A sum of squares for ten Majorana fermions with eight couplings

The γᵢ are Hermitian, with γᵢγⱼ + γⱼγᵢ = 2δᵢⱼ, and act on 32 states, of both fermion parities. A string is a Hermitian product such as iγ₁γ₂, and squares to 1. Enclose the lowest eigenvalue E₀ of
  (a) H = 2iγ₅γ₈ + 2γ₁γ₄γ₅γ₇ − 2γ₁γ₅γ₈γ₁₀ + 2γ₁γ₇γ₈γ₉ + 2γ₂γ₄γ₅γ₆ − 2γ₂γ₅γ₆γ₈ + γ₃γ₄γ₅γ₁₀ + 2γ₄γ₇γ₈γ₁₀
  (b) H = iγ₅γ₈ − 4γ₁γ₄γ₅γ₇ + γ₁γ₅γ₈γ₁₀ − 3γ₁γ₇γ₈γ₉ − 3γ₂γ₄γ₅γ₆ − 4γ₂γ₅γ₆γ₈ + 2γ₃γ₄γ₅γ₁₀ − 2γ₄γ₇γ₈γ₁₀

Bounds are rounded outwards (lower ones down, upper ones up). Unless stated otherwise, percentages come from the rounded numbers as printed.

(a) Giving each term its own lowest eigenvalue, E₀ ≥ −15. The aim is to write the energy as a constant plus squares A†A, whose means cannot be negative. Take
  A₁ = 2γ₁γ₄γ₅γ₇ − 2γ₁γ₅γ₈γ₁₀ − 4γ₄γ₇γ₈γ₁₀ − γ₂γ₄γ₅γ₆γ₇γ₁₀
    A₁†A₁ = 25 − 8γ₄γ₇γ₈γ₁₀ − 16γ₁γ₅γ₈γ₁₀ + 4γ₁γ₂γ₆γ₁₀ + 16γ₁γ₄γ₅γ₇ − 8γ₂γ₅γ₆γ₈
  A₂ = 6γ₄γ₇γ₈γ₁₀ + 2γ₃γ₅γ₇γ₈ + 4γ₁γ₄γ₉γ₁₀ + γ₁γ₂γ₄γ₆γ₇γ₈ + 2γ₂γ₄γ₅γ₆γ₇γ₁₀
    A₂†A₂ = 61 + 24γ₃γ₄γ₅γ₁₀ + 48γ₁γ₇γ₈γ₉ − 12γ₁γ₂γ₆γ₁₀ − 24γ₂γ₅γ₆γ₈ − 16γ₁γ₃γ₄γ₅γ₇γ₈γ₉γ₁₀ + 4γ₁γ₅γ₈γ₁₀
  A₃ = 4γ₂γ₅γ₆γ₈ − 2γ₄γ₈ + 2iγ₂γ₆ + 3γ₂γ₄γ₅γ₆γ₇γ₁₀
    A₃†A₃ = 33 + 16γ₂γ₄γ₅γ₆ + 16iγ₅γ₈ + 24γ₄γ₇γ₈γ₁₀
Let W = 3A₁†A₁ + A₂†A₂ + 3A₃†A₃, and compare it with the energy term by term:
operator | coefficient in W | in 24H
iγ₅γ₈ | 3·16 = 48 | 48
γ₁γ₄γ₅γ₇ | 3·16 = 48 | 48
γ₁γ₅γ₈γ₁₀ | 3·(−16) + 4 = −44 | −48
γ₁γ₇γ₈γ₉ | 48 | 48
γ₂γ₄γ₅γ₆ | 3·16 = 48 | 48
γ₂γ₅γ₆γ₈ | 3·(−8) − 24 = −48 | −48
γ₃γ₄γ₅γ₁₀ | 24 | 24
γ₄γ₇γ₈γ₁₀ | 3·(−8) + 3·24 = 48 | 48
γ₁γ₂γ₆γ₁₀ | 3·4 − 12 = 0 | 0
γ₁γ₃γ₄γ₅γ₇γ₈γ₉γ₁₀ | −16 | 0
1 | 3·25 + 61 + 3·33 = 235 | 0
So 24H = W − 235 − 4γ₁γ₅γ₈γ₁₀ + 16γ₁γ₃γ₄γ₅γ₇γ₈γ₉γ₁₀. As ⟨W⟩ ≥ 0 and no string's mean exceeds 1 in size, E₀ ≥ (−235 − 4 − 16)/24 = −85/8 = −10.625.

For an upper bound, start from the uniform mixture with γ₁γ₄γ₅γ₇ = γ₁γ₇γ₈γ₉ = γ₃γ₄γ₅γ₁₀ = γ₄γ₇γ₈γ₁₀ = −1. With c = cos θ and s = sin θ, U = exp(iθG/2) has U†PU = cP + i·sPG if P anticommutes with G. Apply U in turn for
  G = iγ₂γ₅γ₆γ₇γ₈γ₁₀, c₁ = 15/17, s₁ = −8/17
  G = γ₁γ₄γ₇γ₈, c₂ = 24/25, s₂ = 7/25
  G = iγ₁γ₂γ₄γ₆γ₇γ₈, c₃ = 24/25, s₃ = 7/25
Only products of the fixed strings have nonzero means in the starting state, so ⟨iγ₅γ₈⟩ = −s₂c₃ = −168/625, ⟨γ₁γ₄γ₅γ₇⟩ = ⟨γ₁γ₇γ₈γ₉⟩ = ⟨γ₃γ₄γ₅γ₁₀⟩ = −c₂c₃ = −576/625, ⟨γ₁γ₅γ₈γ₁₀⟩ = c₁ = 15/17, ⟨γ₂γ₄γ₅γ₆⟩ = s₁c₂c₃ = −4608/10625, ⟨γ₂γ₅γ₆γ₈⟩ = c₂s₃ = 168/625, ⟨γ₄γ₇γ₈γ₁₀⟩ = −c₁c₂c₃ = −1728/2125. This gives ⟨H⟩ = 2·(−168/625) + 2·(−576/625) − 2·(15/17) + 2·(−576/625) + 2·(−4608/10625) − 2·(168/625) − 576/625 + 2·(−1728/2125) ≤ −9.9416.

Hence −10.625 ≤ E₀ ≤ −9.9416, a gap of 6.9% of the trial energy's depth below the spectrum's mean (at 0). Numerically (uncertified) E₀ ≈ −10.4651, so the upper bound has 77% of the slack. Of the unrounded lower bound's slack in the ground state, in shares rounded to add up, the squares in turn hold 57%, 14%, 20%, and the leftover terms 9%.

(b) Term by term, E₀ ≥ −20. Take
  A₁ = 3 − 3γ₁γ₇γ₈γ₉ − γ₂γ₅γ₆γ₈
    A₁² = 19 − 18γ₁γ₇γ₈γ₉ − 6γ₂γ₅γ₆γ₈
  A₂ = 2γ₁γ₄γ₅γ₇ − 8γ₁γ₅γ₈γ₁₀ + 4γ₄γ₇γ₈γ₁₀ + 3γ₁γ₂γ₆γ₁₀ + 3γ₁γ₂γ₄γ₆γ₈γ₁₀
    A₂†A₂ = 102 − 32γ₄γ₇γ₈γ₁₀ + 16γ₁γ₅γ₈γ₁₀ − 64γ₁γ₄γ₅γ₇ − 48γ₂γ₅γ₆γ₈ − 48γ₂γ₄γ₅γ₆ − 24γ₁γ₂γ₆γ₇
  A₃ = 2γ₂γ₄γ₅γ₆ − iγ₂γ₄γ₆γ₈ + 2γ₂γ₃γ₆γ₁₀
    A₃†A₃ = 9 + 4iγ₅γ₈ + 8γ₃γ₄γ₅γ₁₀
Let W = 8A₁² + 3A₂†A₂ + 12A₃†A₃:
operator | in W | in 48H
iγ₅γ₈ | 12·4 = 48 | 48
γ₁γ₄γ₅γ₇ | 3·(−64) = −192 | −192
γ₁γ₅γ₈γ₁₀ | 3·16 = 48 | 48
γ₁γ₇γ₈γ₉ | 8·(−18) = −144 | −144
γ₂γ₄γ₅γ₆ | 3·(−48) = −144 | −144
γ₂γ₅γ₆γ₈ | 8·(−6) + 3·(−48) = −192 | −192
γ₃γ₄γ₅γ₁₀ | 12·8 = 96 | 96
γ₄γ₇γ₈γ₁₀ | 3·(−32) = −96 | −96
γ₁γ₂γ₆γ₇ | 3·(−24) = −72 | 0
1 | 8·19 + 3·102 + 12·9 = 566 | 0
So 48H = W − 566 + 72γ₁γ₂γ₆γ₇. Thus E₀ ≥ (−566 − 72)/48 = −319/24 ≥ −13.2917.

For an upper bound, start from the uniform mixture with γ₂γ₄γ₅γ₆ = γ₁γ₄γ₅γ₇ = γ₁γ₇γ₈γ₉ = 1, γ₃γ₄γ₅γ₁₀ = −1. Apply U in turn for
  G = iγ₄γ₈, c₁ = 24/25, s₁ = 7/25
  G = iγ₂γ₅γ₆γ₇γ₈γ₁₀, c₂ = 24/25, s₂ = 7/25
Then ⟨iγ₅γ₈⟩ = 0, ⟨γ₁γ₄γ₅γ₇⟩ = ⟨γ₁γ₇γ₈γ₉⟩ = c₁ = 24/25, ⟨γ₁γ₅γ₈γ₁₀⟩ = s₂ = 7/25, ⟨γ₂γ₄γ₅γ₆⟩ = c₁c₂ = 576/625, ⟨γ₂γ₅γ₆γ₈⟩ = s₁ = 7/25, ⟨γ₃γ₄γ₅γ₁₀⟩ = −c₁ = −24/25, ⟨γ₄γ₇γ₈γ₁₀⟩ = c₁s₂ = 168/625. This gives ⟨H⟩ = −4·(24/25) + 7/25 − 3·(24/25) − 3·(576/625) − 4·(7/25) + 2·(−24/25) − 2·(168/625) = −12.7824.

Hence −13.2917 ≤ E₀ ≤ −12.7824, a gap of 4.0% of the trial energy's depth below the spectrum's mean (at 0). Numerically E₀ ≈ −13.1355, so the upper bound has 69% of the slack. The squares hold 9%, 39%, 14%, and the leftover terms 38%.